Closed-walk bounds for the Γ-matrix Kitaev model on a bond-depleted diamond lattice, K = (1, 1, 1)

Spins 3/2, each with five anticommuting Hermitian matrices Γ that square to 1, sit on an infinite diamond lattice with 1/3 of its bonds removed. Its 3D cell has six sites (A1, A2, B1 to B4), and B2(0,1,1) is B2 shifted by (0,1,1) cells. Each cell's eight bonds form three symmetry classes:
class 1, K₁ = 1: A1–B1, A1–B4, A2–B2, A2–B3 (making three-site paths)
class 2, K₂ = 1: B1–B2(0,1,1), B3–B4(1,0,1) (making dimers)
class 3, K₃ = 1: A1–A2, A1–A2(−1,0,0) (making chains)
A site uses a different Γ for each of its bonds in H = Σ K ΓᵢΓⱼ. Bound the ground-state energy per site, e, without assuming a flux sector.

Bounds are rounded outwards (lower ones down, upper ones up). Gaps come from the printed bounds.

Kitaev's mapping turns H into free Majorana fermions with conserved bond signs uᵢⱼ = −uⱼᵢ = ±1. For the best signs, e = −⟨|ε|⟩/2, averaged over the eigenvalues ε of Mᵢⱼ = iKuᵢⱼ. Row sums show |ε| ≤ 4. The moments μₙ = ⟨εⁿ⟩ count closed walks, and odd loops cancel against their reverses. Let w₁, w₂, w₃ be the mean product of iu around these loops, from −1 (π flux) to 1:
w₁: A1–A2–B3–B4(1,0,1)–A1(1,0,1)–A2(0,0,1)–A1(0,0,1)–B4(0,0,1)–B3(−1,0,0)–A2(−1,0,0), two decagons a cell
w₂: A1–A2–A1(1,0,0)–A2(1,0,0)–B3(1,0,0)–B4(2,0,1)–A1(2,0,1)–A2(1,0,1)–A1(1,0,1)–A2(0,0,1)–A1(0,0,1)–B4(0,0,1)–B3(−1,0,0)–A2(−1,0,0), two 14-site loops a cell
w₃: A1–B1–B2(0,1,1)–A2(0,1,1)–B3(0,1,1)–B4(1,1,2)–A1(1,1,2)–A2(0,1,2)–B2(0,1,2)–B1(0,0,1)–A1(0,0,1)–B4(0,0,1)–B3(−1,0,0)–A2(−1,0,0), two 14-site loops a cell
With ΣK² = 4 at A1 and 2 at B1,
  μ₂ = 8/3
  μ₄ = 40/3
  μ₆ = 248/3
  μ₈ = 1688/3
  μ₁₀ = 4016 + (20/3)w₁
  μ₁₂ = 88432/3 + 176w₁
  μ₁₄ = 220400 + (8764/3)w₁ + (28/3)w₂ + (28/3)w₃

Cauchy–Schwarz gives e ≥ −√μ₂/2 ≥ −0.8165. An even polynomial that touches t = |ε| from above at 1 and 5/2 uses more:
  1475 + 2211t² − 272t⁴ + 16t⁶ − 3430t = (t − 1)²(2t − 5)²(59 + 28t + 4t²) ≥ 0.
Averaging gives 3430⟨|ε|⟩ ≤ 5067 for any flux. So e ≥ −5067/6860 > −0.7387.

For a trial sector, take u = 1 along each bond as listed, but −1 on A2–B3, repeated in every cell. Then w₁ = 1, w₂ = 1 and w₃ = 1, and this sector has μ₄ = 40/3 and μ₆ = 248/3. Hölder's inequality gives e ≤ −√(μ₂³/μ₄)/2 ≤ −0.5962, and polynomials under |ε| of degree 8, 12, 16, 20 and 32 give −0.6724, −0.6925, −0.7007, −0.7058 and −0.7114. An uncertified band sum is −0.7144.

Any even polynomial above |ε| on [0, 4] bounds e from below once every loop is given its worst flux. A linear program picks one of each degree, and Sturm's theorem checks it. The last two columns describe the uncertified optimum, and like the gap they use the loop relations.
degree | loop types | e ≥ | with loop relations | relative gap to −0.7114 | touches at t | w₁, w₂, w₃
2 | 0 | −0.8165 | −0.8165 | 15% | 1.6 | –
4 | 0 | −0.7842 | −0.7842 | 10% | 1.5, 4.0 | –
6 | 0 | −0.7384 | −0.7384 | 3.8% | 1.0, 2.6 | –
8 | 0 | −0.7349 | −0.7349 | 3.3% | 1.0, 2.5, 4.0 | –
10 | 1 | −0.7252 | −0.7252 | 1.9% | 0.8, 1.9, 2.7 | 1
12 | 1 | −0.7239 | −0.7239 | 1.8% | 0.7, 1.8, 2.7, 4.0 | 1
14 | 3 | −0.7199 | −0.7199 | 1.2% | 0.6, 1.5, 2.4, 2.8 | 1, 1, 1
16 | 5 | −0.7194 | −0.7193 | 1.1% | 0.6, 1.4, 2.3, 2.8, 4.0 | 1, 1, 1
18 | 11 | −0.7180 | −0.7176 | 0.87% | 0.5, 1.3, 2.0, 2.6, 2.9 | 1, 1, 1
20 | 19 | −0.7178 | −0.7174 | 0.84% | 0.5, 1.3, 2.0, 2.6, 2.9 | 1, 1, 1
The 278 loop relations at degree 20 are among the linear inequalities that follow when two loops' signs fix that of a third.

The best lower bound is the table's entry for degree 20 with loop relations, from a separate polynomial that isn't printed. So −0.7174 ≤ e ≤ −0.7114. The 0.006 between the bounds is too wide for this energy argument to fix the sign of w₁, w₂ or w₃.